A particle in a polyiamond of 38 triangles

·· ·· ▲A ▼B ▲C ·· ▲D ·· ·· ··
▼E ▲F ▼G ▲H ▼I ▲J ▼K ▲L ·· ··
▲M ▼N ▲O ▼P ▲Q ▼R ▲S ▼T ▲U ▼V
·· ▲W ▼X ▲Y ▼Z ▲a ▼b ▲c ▼d ▲e
·· ▼f ·· ▼g ▲h ▼i ▲j ▼k ▲l ··

These equilateral triangles of side 1 are joined along their common edges. Bound the lowest eigenvalue λ₁ of the continuum −∇² with hard walls. Where is the particle?

Bounds are rounded outwards (lower ones down, upper ones up), and the tabulated levels μ are rounded down. Gaps come from the printed bounds.

The area is 19√3/2, so Faber–Krahn gives λ₁ ≥ 1.104. Along the three lattice directions, chord lengths ℓ are at most (5, 5, 4) in P, Q, R, S, Z, a and b; (5, 4, 4) in H, I, J, O, T, X and Y; (4, 4, 4) in K and L. Each chord costs at least π²/ℓ², |∇ψ|² is 2/3 of the three squared derivatives' sum, and no triangle, listed or not, has a smaller Σ1/ℓ² than the first, so λ₁ ≥ (2π²/3)(1/25 + 1/25 + 1/16) ≥ 0.9376.

Crouzeix–Raviart functions are linear on each triangle and match only at edge midpoints. Their lowest level μ obeys μu = 16u − 4s, where s sums u over the other edges of an edge's two triangles. By Collatz–Wielandt, the largest s/u for any positive u on the 46 inner edges bounds μ from below:

edge | u | s | s/u ≤
AB | 11 | 27 + 13 = 40 | 3.637
AG | 27 | 11 + 36 + 52 = 99 | 3.667
BC | 13 | 11 + 35 = 46 | 3.539
CI | 35 | 13 + 58 + 58 = 129 | 3.686
DK | 21 | 49 + 29 = 78 | 3.715
EF | 19 | 36 + 34 = 70 | 3.685
FG | 36 | 27 + 19 + 34 + 52 = 132 | 3.667
FN | 34 | 19 + 36 + 23 + 48 = 126 | 3.706
GH | 52 | 27 + 36 + 58 + 70 = 191 | 3.674
HI | 58 | 35 + 52 + 70 + 58 = 215 | 3.707
HP | 70 | 52 + 58 + 68 + 82 = 260 | 3.715
IJ | 58 | 35 + 58 + 49 + 73 = 215 | 3.707
JK | 49 | 21 + 58 + 73 + 29 = 181 | 3.694
JR | 73 | 58 + 49 + 85 + 79 = 271 | 3.713
KL | 29 | 21 + 49 + 36 = 106 | 3.656
LT | 36 | 29 + 62 + 41 = 132 | 3.667
MN | 23 | 34 + 48 = 82 | 3.566
NO | 48 | 34 + 23 + 68 + 53 = 178 | 3.709
OP | 68 | 70 + 48 + 53 + 82 = 253 | 3.721
OX | 53 | 48 + 68 + 31 + 50 = 197 | 3.717
PQ | 82 | 70 + 68 + 85 + 82 = 305 | 3.720
QR | 85 | 73 + 82 + 82 + 79 = 316 | 3.718
QZ | 82 | 82 + 85 + 65 + 73 = 305 | 3.720
RS | 79 | 73 + 85 + 62 + 73 = 293 | 3.709
ST | 62 | 36 + 79 + 73 + 41 = 229 | 3.694
Sb | 73 | 79 + 62 + 70 + 60 = 271 | 3.713
TU | 41 | 36 + 62 + 20 + 33 = 151 | 3.683
UV | 20 | 41 + 33 = 74 | 3.700
Ud | 33 | 41 + 20 + 41 + 20 = 122 | 3.697
WX | 31 | 53 + 9 + 50 = 112 | 3.613
Wf | 9 | 31 | 3.445
XY | 50 | 53 + 31 + 65 + 36 = 185 | 3.700
YZ | 65 | 82 + 50 + 36 + 73 = 241 | 3.708
Yg | 36 | 50 + 65 + 17 = 132 | 3.667
Za | 73 | 82 + 65 + 70 + 54 = 271 | 3.713
ab | 70 | 73 + 73 + 54 + 60 = 260 | 3.715
ai | 54 | 73 + 70 + 27 + 28 = 198 | 3.667
bc | 60 | 73 + 70 + 41 + 38 = 222 | 3.700
cd | 41 | 33 + 60 + 38 + 20 = 151 | 3.683
ck | 38 | 60 + 41 + 23 + 17 = 141 | 3.711
de | 20 | 33 + 41 = 74 | 3.700
gh | 17 | 36 + 27 = 63 | 3.706
hi | 27 | 54 + 17 + 28 = 99 | 3.667
ij | 28 | 54 + 27 + 23 = 104 | 3.715
jk | 23 | 38 + 28 + 17 = 83 | 3.609
kl | 17 | 38 + 23 = 61 | 3.589

So μ ≥ 16 − 4×253/68 = 19/17, from OP. Liu's bound 1/λ₁ ≤ 1/μ + (0.1893h)² allows for what such functions miss on triangles of side h. With h = 1 it gives λ₁ ≥ 1.074. From above, take a continuous piecewise linear ψ with these values on the lattice with h = 1/2, where dots lie on the wall:

             ·   ·   ·       ·
           ·   3   3   ·   ·   ·
 ·   ·   ·   5   7   6   ·   3   ·
   ·   2   6  10  12  10   8   5   ·
     ·   5  10  14  16  15  12   7   ·   ·   ·
   ·   2   7  13  18  19  17  13   7   2   ·
 ·   ·   ·   9  15  18  19  16  11   5   ·
       ·   3   9  14  17  16  12   7   2   ·
     ·   1   ·   7  11  12  11   7   ·   ·   ·
       ·   ·   ·   4   6   6   5   2   ·
         ·       ·   ·   ·   ·   ·   ·   ·

With Σψ² = 6046 and Σψψ′ = 16505 over neighbouring pairs, λ₁ ≤ 32(18138 − 16505)/(18138 + 16505) ≤ 1.509. On finer meshes, the same two methods give:

h | edges | μ | lower | upper | gap/upper | time
1/2 | 206 | 1.3098 | 1.294 | 1.498 | 14% | 20 ms
1/4 | 868 | 1.35814 | 1.354 | 1.431 | 5.4% | 30 ms
1/8 | 3560 | 1.3776 | 1.376 | 1.407 | 2.2% | 90 ms
1/16 | 14416 | 1.3856 | 1.385 | 1.398 | 0.93% | 1.2 s (also bounding λ₂ to λ₅)

Given λ₂ ≥ 2.93 from the last mesh, Lehmann–Goerisch with 3529 quartic functions narrows this to 1.391340 ≤ λ₁ ≤ 1.391393.

From the largest down, the probabilities in the best trial state, and in brackets those of the Crouzeix–Raviart eigenvector at h = 1 (both uncertified), are Q 10.7% (9.7%), R 9.5% (8.7%), Z 8.6% (7.5%), S 7.7% (7.0%), P 7.6% (7.5%), b 7.1% (6.2%), a 7.0% (5.9%), H 4.9% (4.9%), J 4.7% (5.0%), O 3.6% (4.4%), Y 3.6% (3.6%), I 3.2% (3.6%) and the other 26 together 21.8% (26.0%).